Is there a gap in a qutrit chain with the moves 01 ↔ 20, 02 ↔ 21 and 11 ↔ 12?

Each site of an infinite chain has the states |0⟩, |1⟩, |2⟩, and H = Σhᵢ, where hᵢ acts on 2 consecutive sites as P₁ + P₂ + P₃ + P₄, with orthogonal projectors on
P₁: |01⟩ − |20⟩
P₂: 2|02⟩ − |21⟩
P₃: |11⟩ − |12⟩
P₄: the span of |10⟩, |22⟩
Bound Δ, the infimum of the positive spectrum over all finite defects and domain walls between zero-energy states.

All bounds are rounded outwards (lower ones down, upper ones up). The percentage width comes from the printed bounds, as does the percentage after “at least”, which is rounded down.

Up to period 3, the repeating pattern on which no term acts is 0.

Upper bounds. H maps a finite defect in such patterns only to other shapes and positions of it, and any positive level among these is at least Δ (z is the Bloch phase per step, tried at ±1). A search of hundreds of defects for low levels gave this example:
- …000 21101 000… reaches more than 1000 shapes. Keeping 3, 10, 40, 200, 1000 of them, always adding the narrowest neighbour (widths up to 5, 5, 5, 6, 7), and minimizing ⟨H²⟩/⟨H⟩, which ignores zero modes, gives Δ ≤ 2.78, 1.02, 0.797, 0.797, 0.797, the last at z = 1.

On 3 sites, h₁+h₂ splits the strings on which it acts into connected classes:
001 020 210: [[5,−5,0], [−5,13,−4], [0,−4,12]]/10, characteristic polynomial (x − 1)(5x² − 10x + 2), eigenvalues (5 − √15)/5, 1, (5 + √15)/5
002 021 022 211 212: [[8,−4,0,0,0], [−4,10,0,−4,0], [0,0,18,0,−4], [0,−4,0,7,−5], [0,0,−4,−5,7]]/10, characteristic polynomial (x − 1)(125x⁴ − 500x³ + 605x² − 210x + 8), eigenvalues 0.0433, 0.505, 1, 1.49, …
010 200: [[3,−1], [−1,1]]/2, characteristic polynomial 2x² − 4x + 1, eigenvalues (2 − √2)/2, (2 + √2)/2
011 012 201 202 220 221: [[10,−5,−5,0,0,0], [−5,10,0,−5,0,0], [−5,0,10,0,−5,0], [0,−5,0,13,0,−4], [0,0,−5,0,15,0], [0,0,0,−4,0,12]]/10, characteristic polynomial (x − 1)(x − 2)(80x⁴ − 320x³ + 412x² − 184x + 21), eigenvalues 0.172, 0.595, 1, 1.40, …
100: 1
101 110 120: [[3,0,−1], [0,3,−1], [−1,−1,2]]/2, eigenvalues 1/2, 3/2, 2
102 111 112 121 122: [[18,0,0,−4,0], [0,10,−5,−5,0], [0,−5,10,0,−5], [−4,−5,0,7,0], [0,0,−5,0,15]]/10, characteristic polynomial (x − 2)(10x⁴ − 40x³ + 51x² − 22x + 2), eigenvalues 0.122, 0.640, 1.36, 1.88, …
222: 2

A short certificate, checked exactly, is M = 0.38{h₁,h₂} + 0.45{h₂,h₃} + 0.17{h₃,h₄} + 0.4{h₁,h₃} + 0.6{h₂,h₄} + {h₁,h₄} + ΣᵢΣ_P aᵢ(P) Pᵢ ≥ 0, where h = ΣP:
projector | a₁, a₂, a₃, a₄ | 1 − Σa
P₁ | 0.25, 0.2, 0.2, 0.07 | 0.28
P₂ | 0, 0.3, 0.3, 0.12 | 0.28
P₃ | 0, 0.3, 0.4, 0.02 | 0.28
P₄ | 0.01, 0.3, 0.4, 0.01 | 0.28
The anticommutators have total weight 1 at each distance up to 3, as in H², and farther terms commute and have products ≥ 0. So the translates of M add up to at most H² − 0.28H, and Δ ≥ 0.28.

Lower bounds. Let εₘ be the least nonzero level of m consecutive terms with open ends. Terms more than 1 apart commute, so their products are ≥ 0, and ‖h‖ ≤ 1. Squaring the block and adding its translates, as Knabe did, then gives Δ ≥ (mεₘ − 1)/(m − 1). Gosset and Mozgunov's weights j(m + 1 − j) on the terms give (35/32)(ε₅ − 1/7) at m = 5. More flexibly, a semidefinite program makes Σᵢⱼhᵢhⱼ/(m − |i − j|) − γΣhᵢ/m + Y⊗1 − 1⊗Y ≥ 0 on the block, where Y acts on the excited states of m − 1 terms, within each class of strings that they connect. Over all translates Y cancels and only distant products are missing, so H² ≥ γH and Δ ≥ γ.
m | largest matrix | εₘ ≥ | in the class of | Knabe | Gosset–Mozgunov | unknowns in Y | γ | seconds
2 | 6 | 0.0433 | 002 | none | none | 5 | fails (≈ −0.74) | 0.03
3 | 23 | 0.1401 | 0001 | none | none | 68 | 0.374 | 0.08
4 | 77 | 0.2131 | 00001 | none | 0.0155 | 741 | 0.530 | 0.7
5 | 239 | 0.2406 | 000001 | 0.0507 | 0.106 | 8544 | 0.716 | 114

What mattered at m = 4. Each version of that inequality is limited by a worst block state (uncertified), whose products at distance 0, 1, … add up to about the best γ, in units of its energy. With Y = 0 it has ≈0, 2, 54, 44% of its energy on successive terms, whereas Y forces equal shares.
version | % of its energy in the leading parts of h | products by distance | γ
Y = 0 | P₂: 56, P₁: 41, P₄: 3, the rest: <1 | 1.0000, −1.0593, 0.0817, 0.0030 | 0.0254
no products beyond distance 1 | P₃: 39, P₄: 38, P₂: 21, P₁: 2 | 1.0000, −0.9927 | 0.00730
full | P₃: 42, P₄: 37, P₂: 20, P₁: 1 | 1.000, −0.903, 0.364, 0.070 | 0.530

So 0.716 ≤ Δ ≤ 0.797, a width of 10% of the upper bound. The level ε₅ ≤ 0.2407, with ≈0, <1, 3, 54, 43% of its energy on successive terms, lies at least 66% below Δ: the ends put it inside the bulk gap.